Is there a gap in a qubit chain with the moves 0100 ↔ 1111 and 0111 ↔ 1010?

Each site of an infinite chain has the states |0⟩, |1⟩, and H = Σhᵢ, where hᵢ acts on 4 consecutive sites as P₁ + P₂ + P₃, with orthogonal projectors on
P₁: 2|0100⟩ − |1111⟩
P₂: |0111⟩ − |1010⟩
P₃: the span of |0010⟩, |1000⟩
Bound Δ, the infimum of the positive spectrum over all finite defects and domain walls between zero-energy states.

All bounds are rounded outwards (lower ones down, upper ones up). The percentage width comes from the printed bounds, as does the percentage after “at least”, which is rounded down.

Up to period 3, the repeating patterns on which no term acts are 0 and 011.

Upper bounds. H maps a finite defect in such patterns only to other shapes and positions of it, and any positive level among these is at least Δ (z is the Bloch phase per step, tried at ±1). A search of hundreds of defects for low levels gave these examples:
- …000 10 101101…, …000 111 110110…, …000 100 101101…, …000 10100 011011… and …000 1110 011011… form a closed class, which stays in place. On it 10H = [[15,−5,0,0,0], [−5,9,−4,−4,0], [0,−4,28,0,0], [0,−4,0,33,−5], [0,0,0,−5,5]]. Here the lowest level is at most 0.3862.
- …000 1011 110110… belongs to a closed class of 11 shapes, which stays in place. Here the lowest level is at most 0.3061.
- …000 10 011011… reaches more than 1000 shapes. Keeping 3, 10, 40, 200, 1000 of them, always adding the narrowest neighbour (widths up to 5, 7, 9, 11, 13), and minimizing ⟨H²⟩/⟨H⟩, which ignores zero modes, gives Δ ≤ 1.11, 0.549, 0.294, 0.232, 0.232, the last at z = 1.

On 5 sites, h₁+h₂ splits the strings on which it acts into connected classes:
00010 (and 5 more with this spectrum): 1
00100 01111 10101: [[18,−4,0], [−4,7,−5], [0,−5,5]]/10, characteristic polynomial (x − 1)(10x² − 20x + 1), eigenvalues (10 − 3√10)/10, 1, (10 + 3√10)/10
00111 01010 (and 1 more with this spectrum): [[1,−1], [−1,1]]/2, eigenvalues 0, 1
01000 11110: [[9,−2], [−2,1]]/5, characteristic polynomial 5x² − 10x + 1, eigenvalues (5 − 2√5)/5, (5 + 2√5)/5
01001 01110 10100 11111: [[8,0,0,−4], [0,5,−5,0], [0,−5,13,−4], [−4,0,−4,4]]/10, characteristic polynomial x(x − 1)(25x² − 50x + 14), eigenvalues 0, (5 − √11)/5, 1, (5 + √11)/5

On 7 sites, h₁+h₂+h₃+h₄ has these lowest classes:
the 11 strings connected to 0001000: characteristic polynomial (5x² − 9x + 2)²(500x⁷ − 4200x⁶ + 13465x⁵ − 20720x⁴ + 15707x³ − 5358x² + 618x − 4), eigenvalues 0.00687, 0.209, (9 − √41)/10 (×2), 0.542, …
0010000 0111100 1001001 1001110 1010100 1011111 1101011: [[28,−4,0,0,0,0,0], [−4,7,0,0,−5,0,0], [0,0,18,0,0,−4,0], [0,0,0,5,−5,0,0], [0,−5,0,−5,18,−4,0], [0,0,−4,0,−4,9,−5], [0,0,0,0,0,−5,5]]/10, characteristic polynomial 500x⁷ − 4500x⁶ + 15605x⁵ − 26255x⁴ + 22194x³ − 8889x² + 1411x − 50, eigenvalues 0.0486, 0.274, 0.574, 1.05, …
0010011 0011101 0101001 0101110 0110100 0111111 1010111 1011010: [[18,0,0,0,0,−4,0,0], [0,5,−5,0,0,0,0,0], [0,−5,13,0,0,−4,0,0], [0,0,0,5,−5,0,0,0], [0,0,0,−5,13,−4,0,0], [−4,0,−4,0,−4,11,−5,0], [0,0,0,0,0,−5,10,−5], [0,0,0,0,0,0,−5,5]]/10, characteristic polynomial (5x² − 9x + 2)(100x⁶ − 620x⁵ + 1417x⁴ − 1453x³ + 641x² − 95x + 2), eigenvalues 0.0251, 0.231, (9 − √41)/10, 0.669, …
1001000 1011110 1100111 1101010: [[28,−4,0,0], [−4,7,0,−5], [0,0,5,−5], [0,−5,−5,10]]/10, characteristic polynomial 20x⁴ − 100x³ + 141x² − 55x + 2, eigenvalues 0.0404, 0.568, 1.51, 2.88

Lower bounds. Let εₘ be the least nonzero level of m consecutive terms with open ends. Terms more than 3 apart commute, so their products are ≥ 0, and ‖h‖ ≤ 1. Squaring the block and adding its translates, as Knabe did, then gives Δ ≥ (mεₘ − 3²)/(m − 3), which no length below makes positive. More flexibly, a semidefinite program makes Σᵢⱼhᵢhⱼ/(m − |i − j|) − γΣhᵢ/m + Y⊗1 − 1⊗Y ≥ 0 on the block, where Y acts on the excited states of m − 1 terms, within each class of strings that they connect. Over all translates Y cancels and only distant products are missing, so H² ≥ γH and Δ ≥ γ.
m | largest matrix | εₘ ≥ | in the class of | unknowns in Y | γ | seconds
4 | 11 | 0.00687 | 0001000 | 86 | fails (≈ −0.84) | 0.07
5 | 19 | 0.0297 | 00010001 | 304 | fails (≈ −0.19) | 0.1
6 | 39 | 0.0373 | 000001000 | 1093 | 0.0103 | 0.9
7 | 80 | 0.0660 | 0000100011 | 4431 | 0.120 | 15
8 | 181 | 0.0727 | 00000001000 | – | not run | 0.2

What mattered at m = 6. Each version of that inequality is limited by a worst block state (uncertified), whose products at distance 0, 1, … add up to about the best γ, in units of its energy. With Y = 0 it has 1, 1, 52, 2, 4, 40% of its energy on successive terms, whereas Y forces equal shares.
version | % of its energy in the leading parts of h | products by distance | γ
Y = 0 | P₂: 73, P₃: 21, P₁: 6 | 1.000, −0.203, 0.129, −1.558, 0.012, 0.009 | none
no products beyond distance 3 | P₁: 47, P₂: 34, P₃: 19 | 1.000, −0.525, −0.091, −0.754 | none
full | P₁: 40, P₂: 34, P₃: 26 | 1.0000, −0.4054, −0.0646, −0.6452, 0.0919, 0.0336 | 0.0103

So 0.120 ≤ Δ ≤ 0.232, a width of 48% of the upper bound. The level ε₈ ≤ 0.0728, with 3, 13, 15, 10, 32, 13, 6, 8% of its energy on successive terms, lies at least 39% below Δ: the ends put it inside the bulk gap.